Choosing moments to bound the energy of a C₂₂H₁₆ non-Kekulé diradical with four hexagons in the Hubbard model

The molecule is C₂₂H₁₆, with the SMILES [CH2]c1cc([CH]c2ccccc2)c2ccc3ccccc3c2c1. Its 22 carbons, numbered in that order, have one π orbital each, and the 25 bonds are 1–2–…–11, 12–13–…–22, 2–22, 4–12, 6–11, 12–21 and 15–20. The Hamiltonian is H = −t Σ hᵢⱼ + U Σ nᵢ↑nᵢ↓, where hᵢⱼ = Σσ (c†ᵢσ cⱼσ + h.c.) hops along a bond. Here t = 1 and U = 2, so energies are in units of t.

E₀ is the lowest energy of this finite lattice model with 22 π electrons. Which of nine families of constraints raise a lower bound on it most?

Bounds are rounded outwards (lower ones down, upper ones up). Unless stated otherwise, gaps and percentages come from the printed numbers.

The Hückel levels are ±2.4861, ±2.1744, ±2.0064, ±1.6262, ±1.4807, ±1.3233, ±1.1352, ±1, ±0.8076, ±0.7328 and 0 (twice), so 22 free electrons leave an open shell, with two in the two orbitals at 0, at a total of −29.55. With the interaction, the best determinant found, with Sᶻ = 1, gives E₀ ≤ −19.024, and a matrix-product state of bond dimension 200 gives E₀ ≤ −20.273. Their difference, 1.249, serves as the correlation energy.

A ground state makes the matrix ⟨A†B⟩ positive semidefinite for A, B in any list of operators, and has ⟨A†(Σnᵢ − 22)⟩ = 0, so the least ⟨H⟩ under these conditions is a lower bound. The first list has 1, cᵢσ, nᵢ, nᵢ↑nᵢ↓, cᵢ↑cᵢ↓, the spins Sᵢ and their adjoints. Averaging over spin rotations, particle–hole conjugation and the symmetry (7↔11, 8↔10) leaves 892 unknown moments, and the bound is −29.546, which up to rounding is no better than dropping the interaction. No state has the optimal moments found. They make atom 2 empty, single and double with probabilities p₀ = 0.000, p₁ = 1.000 and p₂ = 0.000, for which Cauchy–Schwarz limits √(⟨h₁₂⟩² + ⟨h₂₃⟩² + ⟨h₂,₂₂⟩²) to √(8p₁)(√p₀ + √p₂) = 0.00, yet they have √(1.286² + 1.045² + 1.031²) = 1.95.

At atom 2 the equations of motion are
  [c₂↑, H] = −c₁↑ − c₃↑ − c₂₂↑ + 2n₂↓c₂↑,
  [n₂↓c₂↑, H] = 2n₂↓c₂↑ − (n₂↓c₁↑ − S⁻₂c₁↓ + c†₁↓c₂↑c₂↓) − (n₂↓c₃↑ − S⁻₂c₃↓ + c†₃↓c₂↑c₂↓) − (n₂↓c₂₂↑ − S⁻₂c₂₂↓ + c†₂₂↓c₂↑c₂↓).
They suggest some of these nine candidates, each taken together with adjoints, spin-rotated images and i ↔ j:
- Hubbard operators: nᵢ↓cᵢ↑ on the 22 atoms
- spin-flip hops: c†ᵢ↑cⱼ↓ on the 25 bonds
- singlet pairs: cᵢ↑cⱼ↓ − cᵢ↓cⱼ↑ on the 25 bonds
- spin-dressed electrons: Sᶻᵢcⱼ↑ + S⁻ᵢcⱼ↓ on the 25 bonds
- charge-dressed electrons: nᵢcⱼ↑ on the 25 bonds
- pair-dressed holes: c†ⱼ↓cᵢ↑cᵢ↓ on the 25 bonds
- electron triples: cᵢ↑cᵢ↓cⱼ↑ on the 25 bonds
- three-site density matrices: ρ ⪰ 0 on the 35 connected triples
- stationarity conditions: ⟨[H, A†B]⟩ = 0, true of any eigenstate, for A and B of the form cᵢ↑ or nᵢ↓cᵢ↑

Each round tries every candidate left. The table gives the share of the remaining gap that it closes, and the best is kept. A row ends when its family is kept, and too large means over 3500 moments. We stop after three rounds. Figures for sets whose bounds aren't printed use unrounded values.

candidate | round 1 | round 2 | round 3
Hubbard operators | 88%
spin-flip hops | <0.1% | 0% | 0.5%
singlet pairs | 39% | 0% | 0%
spin-dressed electrons | 0% | 56%
charge-dressed electrons | 53% | 19% | too large
pair-dressed holes | 42% | 7% | too large
electron triples | 0% | 0% | 0%
three-site density matrices | 61% | 10% | 8%
stationarity conditions | 0% | 0% | 1%

round | added | moments | largest block | seconds for the kept set | E₀ ≥ | gap/correlation energy
1 | Hubbard operators | 1176 | 40 | 0.9 | −21.418 | 92%
2 | spin-dressed electrons | 2421 | 84 | 7.6 | −20.776 | 40%
3 | three-site density matrices | 3329 | 84 | 24 | −20.738 | 37%

The spin-dressed electrons work together with the Hubbard operators: they raise the bound by under 0.001 in round 1, but by 0.642 in round 2. Once the Hubbard operators are in, the gain from three-site density matrices falls from 5.697 to 0.109. Leaving one family out of the final set multiplies its gap by 2.9 (Hubbard operators), 2.2 (spin-dressed electrons) and 1.08 (three-site density matrices).

Here are some uncertified moments of the optima found, beside the symmetry-averaged trial state's. Spin correlations are left out where the energy needn't fix them yet.

moment | round 1 | round 2 | round 3 | trial state
⟨n₁↑n₁↓⟩ | 0.073 | 0.090 | 0.094 | 0.097
⟨n₂↑n₂↓⟩ | 0.175 | 0.179 | 0.184 | 0.193
⟨n₃↑n₃↓⟩ | 0.120 | 0.144 | 0.149 | 0.164
⟨n₄↑n₄↓⟩ | 0.167 | 0.178 | 0.181 | 0.194
⟨n₅↑n₅↓⟩ | 0.111 | 0.137 | 0.142 | 0.149
⟨n₆↑n₆↓⟩ | 0.170 | 0.181 | 0.184 | 0.196
⟨n₇↑n₇↓⟩ | 0.142 | 0.161 | 0.163 | 0.178
⟨h₁₂⟩ | 1.206 | 1.134 | 1.125 | 1.097
⟨h₂₃⟩ | 1.009 | 1.025 | 1.037 | 1.039
⟨h₂,₂₂⟩ | 1.000 | 1.018 | 1.026 | 1.050
⟨h₃₄⟩ | 1.134 | 1.133 | 1.141 | 1.144
⟨h₄₅⟩ | 1.067 | 1.057 | 1.063 | 1.060
⟨h₄,₁₂⟩ | 0.884 | 0.895 | 0.894 | 0.891
⟨h₅₆⟩ | 1.014 | 0.990 | 0.994 | 0.933
⟨S₁·S₂⟩ | – | −0.254 | −0.230 | −0.214
⟨S₂·S₃⟩ | – | −0.201 | −0.173 | −0.168
⟨S₂·S₂₂⟩ | – | −0.199 | −0.169 | −0.172
⟨S₃·S₄⟩ | – | −0.229 | −0.210 | −0.203
⟨S₄·S₅⟩ | – | −0.209 | −0.186 | −0.181
⟨S₄·S₁₂⟩ | – | −0.145 | −0.126 | −0.113

With the multipliers checked in interval arithmetic, the families kept give −20.738 ≤ E₀ ≤ −20.273. For other values of U, here is the bracket with the first list and Hubbard operators. Adding the spin-flip hops, singlet pairs, electron triples or stationarity conditions closes under 0.5% of it in each case.

U | 1 | 4 | 8 | 16
E₀ ≤ | −24.544 | −13.918 | −7.849 | −4.074
E₀ ≥ | −25.032 | −16.243 | −10.530 | −5.925